An infinite triangular strip of Tl, with a cell of 5.9 bohr and model ions

The chain runs along x with period a = 5.9 bohr, and each cell holds Tl at (0, 2.55, 0), (1/2, −2.55, 0), given as (x/a, y, z) with y and z in bohr. The atoms are clamped model ions, with Z = 3, r_c = 1.15 for Tl. They repel as point charges, and attract an electron by −Z[erf(2r/r_c + 2) + erf(2r/r_c − 2)]/2r. Electrons, N = 6 per cell, move in all of three-dimensional space with kinetic energy p²/2 and repulsion 1/r (atomic units). Bound the ground-state energy per cell, e, in the limit of long periodic supercells. Then do the same for a second geometry (square tube), with N = 12. That chain runs along x with period a = 6 bohr, and each cell holds Tl at ±(0, 3, 3), ±(0, 3, −3), given as (x/a, y, z) with y and z in bohr.

Bounds are rounded outwards (lower ones down, upper ones up). Gaps, percentages and bounds on energy differences come from the printed numbers.

From below. Replace the repulsion by erf(r/s)/r with s = 2.5, which is smaller and has a positive Fourier transform. Its energy then lies above its tangent at any reference charge (Onsager). Neutralize each ion by Gaussian clouds ∝ exp(−r²/w²), with the charges 3 (w = 2.3). The electrons become independent, and a cloud of charge q adds q erf(r/√(w² + s²))/r to its ion's potential, which makes it short-ranged:

r | 0.8 | 2 | 3 | 5 | 7
Tl | 0.25 | −0.58 | −0.21 | −0.022 | −0.0015

The constants per cell are −N/(s√π) = −1.354 for the electrons' self-energy, −2.475 for the clouds', and 0.258 from the leftover repulsions Σqq′ erfc(d/√(w² + w′² + s²))/d between sites at distance d. They come from these pairs, at unrounded d:

pair | d | number per cell | energy
Tl–Tl | 5.892 | 2 | 0.129
Tl–Tl | 5.900 | 2 | 0.128
others | – | – | 0.0008

Neumann walls can only lower the levels, so cut space at a centred tube of cross-section 18 × 12. Outside it the potential exceeds −0.014, so nothing there lies below the Fermi level, −0.0898. Each screened ion's potential is negative from the walls on, so adding its mirror images lowers the potential inside and makes it periodic. Those bands are certified with 1692 cosine and plane waves, where a Schur complement for the others costs 0.00082, and on 29 k-points, where concavity in k costs 0.0010. With both allowances they sum to at least −1.245, and the occupied ones, with all but the farthest waves' part of that complement, are:

band | parity | near k = 0 | sampled range | electrons | energy
1 | even in z | −0.351 | −0.351 to −0.212 | 2 | −0.609
2 | even in z | −0.246 | −0.246 to −0.167 | 2 | −0.422
3 | even in z | −0.098 | −0.137 to −0.062 | 1.31 | −0.143
4 | even in z | 0.003 | −0.104 to 0.018 | 0.07 | −0.007
5 | odd in z | −0.103 | −0.103 to 0.029 | 0.62 | −0.061
The energies total −1.242. Concavity, the farthest waves and rounding take off another 0.003.

From above. Take Bloch orbitals that vanish on the walls (1453 waves, periodic parts frozen around each of 10 k-points). Confining the electric field to the tube can only raise its energy (Thomson), which bounds the electrostatics by an Ewald sum over mirror images, whose cores only repel. The freezing damps exchange at separation r by no more than a factor 1 − (r/32)², and what lies beyond is negative and dropped.

trial state | kinetic | ions and Hartree ≤ | exchange ≤ | e ≤ | time
unpolarized | 1.198 | −3.836 | −1.073 | −3.71 | 2 s

The lower bound depends on the clouds as follows, each with its own s. The sums list the three constants in the order above, and gaps are relative to the trial state's exchange energy.

clouds | s | constants + bands | e ≥ | gap to −3.71, over 1.073 | time
points (w = 0) | 3.2 | −1.058 − 3.174 + 0.056 − 0.951 | −5.13 | 132% | 2 s
3 (w = 2.3) | 2.5 | −1.354 − 2.475 + 0.258 − 1.245 | −4.82 | 103% | 2 s

At fixed clouds, s trades two losses, measured here in the best trial state: the dropped repulsion erfc(r/s)/r, mirror images included, and the energy of the density's fluctuations about its mean.

s | dropped repulsion | fluctuations | constants + bands | e ≥
1.1 | 0.0907 | 2.08 | −3.077 − 2.958 + 0.093 − 0.207 | −6.15
1.8 | 0.248 | 0.985 | −1.881 − 2.732 + 0.152 − 0.565 | −5.03
2.5 | 0.483 | 0.562 | −1.354 − 2.475 + 0.258 − 1.245 | −4.82
3.1 | 0.735 | 0.380 | −1.092 − 2.260 + 0.390 − 1.971 | −4.94
3.8 | 1.07 | 0.259 | −0.891 − 2.030 + 0.591 − 2.910 | −5.24

The walls can also be moved in. The spreads are the electrons' uncertified rms y and z.

tube | potential outside ≥ | e ≥ (Neumann) | spread | e ≤ (Dirichlet) | spread
13 × 7 | −0.28 | −5.36 | some at the floor | −3.45 | 2.93, 1.23
16 × 10 | −0.050 | −4.84 | 2.94, 1.72 | −3.67 | 3.01, 1.52
18 × 12 | −0.014 | −4.82 | 2.91, 1.68 | −3.71 | 3.07, 1.68

So −4.82 ≤ e ≤ −3.71, a gap of 0.185 per electron. Per cell it is 103% of the trial exchange energy and 30% of the upper bound's size. Narrowing the tube to 13 × 7 costs 0.54 below and 0.26 above, and there the proved floor outside, which is not sharp, limits the Fermi level. At s = 2.5 the two losses make up 43.5% and 50.6% of the gap, and the band sum's allowances 0.2%, which leaves 5.7% for the rest.

The second chain. With s = 2.5 and the clouds 3 (w = 2.3), the pair terms include 0.463 from 8 Tl–Tl at 6.000, 0.037 from 10 Tl–Tl at 8.485 and 0.001 from 4 Tl–Tl at 10.39. In a tube of 18 × 18, the floor outside is −0.014 and the bands fill to −0.0872:

band | parity | near k = 0 | sampled range | electrons | energy
1 | even in y, even in z | −0.350 | −0.350 to −0.251 | 2 | −0.620
2 | odd in y, even in z | −0.294 | −0.294 to −0.190 | 2 | −0.505
3 | even in y, odd in z | −0.294 | −0.294 to −0.190 | 2 | −0.505
4 | odd in y, odd in z | −0.234 | −0.234 to −0.122 | 2 | −0.383
5 | even in y, even in z | −0.130 | −0.169 to −0.087 | 2 | −0.246
6 | even in y, even in z | −0.125 | −0.125 to −0.039 | 1.14 | −0.128
7 | odd in y, even in z | −0.079 | −0.121 to −0.039 | 0.43 | −0.046
8 | even in y, odd in z | −0.079 | −0.121 to −0.039 | 0.43 | −0.046
The energies total −2.479. Concavity, the farthest waves and rounding take off another 0.003.

trial state | kinetic | ions and Hartree ≤ | exchange ≤ | e ≤ | time
unpolarized | 2.364 | −7.667 | −2.175 | −7.47 | 8 s

clouds | s | constants + bands | e ≥ | gap to −7.47, over 2.175 | time
points (w = 0) | 3.2 | −2.116 − 6.347 + 0.098 − 1.884 | −10.25 | 128% | 2 s
3 (w = 2.3) | 2.5 | −2.708 − 4.951 + 0.501 − 2.482 | −9.64 | 100% | 2 s

s | dropped repulsion | fluctuations | constants + bands | e ≥
1.1 | 0.182 | 4.14 | −6.155 − 5.915 + 0.167 − 0.399 | −12.31
1.8 | 0.501 | 1.94 | −3.761 − 5.464 + 0.283 − 1.103 | −10.05
2.5 | 0.989 | 1.10 | −2.708 − 4.951 + 0.501 − 2.482 | −9.64
3.1 | 1.54 | 0.740 | −2.184 − 4.520 + 0.792 − 3.972 | −9.89
3.8 | 2.31 | 0.501 | −1.782 − 4.061 + 1.267 − 5.987 | −10.57

tube | potential outside ≥ | e ≥ (Neumann) | spread | e ≤ (Dirichlet) | spread
13 × 13 | −0.28 | −10.64 | some at the floor | −6.98 | 3.19, 3.19
16 × 16 | −0.049 | −9.68 | 3.33, 3.33 | −7.42 | 3.35, 3.35
18 × 18 | −0.014 | −9.64 | 3.29, 3.29 | −7.47 | 3.39, 3.39

So −9.64 ≤ e ≤ −7.47, a gap of 0.181 per electron. Per atom (2 in the first cell and 4 in the second), the second energy minus the first lies between −0.56 and 0.55, though the upper bounds alone differ by −0.01.